The transverse-field Ising model on a polyhedron of 10 triangles and 1 octagon, at Γ = 2

With Pauli matrices on 10 sites, H = C − Γ Σ Xᵢ and C = Σ J ZᵢZⱼ over 19 bonds:
J = 2 on 2–3, 3–4, 6–8, 7–9, 8–10
J = 1 on 1–9, 1–10, 2–9, 3–7, 4–5, 4–7, 5–6, 5–7, 7–8, 8–9, 9–10
J = −1 on 1–2, 3–9, 6–7
Bound the lowest energy E₀.

Bounds are rounded outwards (lower ones down, upper ones up), and the values g(b) are rounded down before they are summed. Errors come from the printed bounds.

C is least, −18, in 2 configurations, such as {3,5,8,9} down, which frustrates 1–10, 4–7, 8–9. So −18 − 10×2 = −38 ≤ E₀ ≤ −20, the energy with every X = 1. Give each site half of its bonds' energy, of size at most ½Σ|J|. Xᵢ anticommutes with that, so E₀ ≥ −2×√(2² + 1.5²) − 4×√(2² + 2²) − 2×√(2² + 3²) − 2×√(2² + 3.5²) ≥ −31.588. That ignores frustration. Sharing out only 0.95C, and bounding the rest by C's minimum, E₀ ≥ −0.05×18 − 2×√(2² + 1.425²) − 4×√(2² + 1.9²) − 2×√(2² + 2.85²) − 2×√(2² + 3.325²) ≥ −31.570.

No off-diagonal element is positive, so E₀ ≥ min Hψ/ψ over configurations, for any ψ > 0 (Barta). Take ψ = r^(C/2) with r = 0.811. If flipping site i raises C by 2bᵢ, then Hψ/ψ = Σ g(bᵢ) with g(b) = −b/2 − 2×0.811ᵇ, which is at least −3.962 at b = 7, −3.57 at 6, −3.202 at 5, −2.866 at 4, −2.567 at 3, −2.316 at 2, −2.122 at 1, −2 at 0, −1.967 at −1, −2.041 at −2, −2.25 at −3, −2.624 at −4, −3.201 at −5, −4.03 at −6, −5.168 at −7. The worst configuration at 9 of the 19 values of C:
C | configurations | down spins of the worst | Hψ/ψ
−18 | 2 | {3,5,8,9} | g(6) + 2g(5) + 3g(4) + g(3) + 2g(2) + g(1) ≥ −27.893
−16 | 2 | {1,3,5,8,9} | g(6) + g(5) + 3g(4) + 2g(3) + 2g(2) + g(−1) ≥ −27.103
−14 | 10 | {3,4,5,8,9} | g(7) + g(5) + 3g(4) + 2g(2) + 2g(1) + g(−2) ≥ −26.679
−6 | 80 | {5,8,9} | 2g(4) + 3g(3) + g(2) + g(1) + g(0) + g(−2) + g(−6) ≥ −25.942
0 | 140 | {3,4,5,7,8,9} | g(4) + 3g(2) + 2g(1) + g(0) + g(−1) + g(−4) + g(−7) ≥ −25.817
4 | 112 | {3,5} | g(4) + g(3) + 2g(2) + g(0) + 2g(−1) + g(−4) + g(−6) + g(−7) ≥ −27.821
6 | 80 | {3,6} | g(4) + 2g(2) + g(0) + 2g(−1) + g(−2) + g(−4) + g(−5) + g(−7) ≥ −26.466
10 | 32 | {3} | g(4) + g(2) + g(0) + g(−1) + g(−2) + 2g(−3) + g(−4) + g(−6) + g(−7) ≥ −27.512
18 | 2 | {} | g(−1) + 2g(−2) + g(−3) + 3g(−4) + 2g(−5) + g(−6) ≥ −26.603
The other 10 values of C give at least −26.635, so Barta's bound is E₀ ≥ −27.893.

The eigenvector certifies −24.92012 ≤ E₀ ≤ −24.92011. It has mean X ≈ 0.70, and weight ≈ 0.20 on the 2 minima of C. Optimized Barta and Rayleigh bounds, with sizes counted after symmetry, and errors from that upper end relative to the 4.92011 that it gains below −20:
  log ψ ∝ C (1 parameter): −27.873 (60%) and −24.517 (8.2%)
  a weight per bond (19 parameters, 0.1 s): −26.195 (26%) and −24.693 (4.6%)
  + ZᵢZⱼ at distance 2 (38 parameters, 0.3 s): −25.525 (12%) and −24.880 (0.82%)
  + all ZᵢZⱼ (45 parameters, 0.2 s): −25.421 (10%) and −24.889 (0.63%)
  + any function of each bᵢ (67 parameters, 0.7 s): −25.162 (4.9%) and −24.908 (0.25%)
Minimizing ⟨H⟩ subject only to ⟨O†O⟩ ≥ 0 needs no enumeration. It gives −25.553 (13%; 145 moments) with O spanned by 1 and single Paulis, −25.553 (13%; 397 moments) with bond ZZ too and −24.959 (0.79%; 2959 moments, 6 s) with all bond strings.

The two simple lower bounds at other fields, each retuned, with wC shared out among the sites and the rest bounded by C's minimum:
Γ | w | anticommutation ≥ | r | Barta ≥ | E₀ ≤
0.25 | 0.1 | −19.71 | 0.58 | −18.49 | −18.11
1 | 0.45 | −24.79 | 0.725 | −21.54 | −19.75
3 | 1 | −38.84 | 0.858 | −35.76 | −33.03
10 | 1 | −103.09 | 0.9516 | −101.89 | −100.85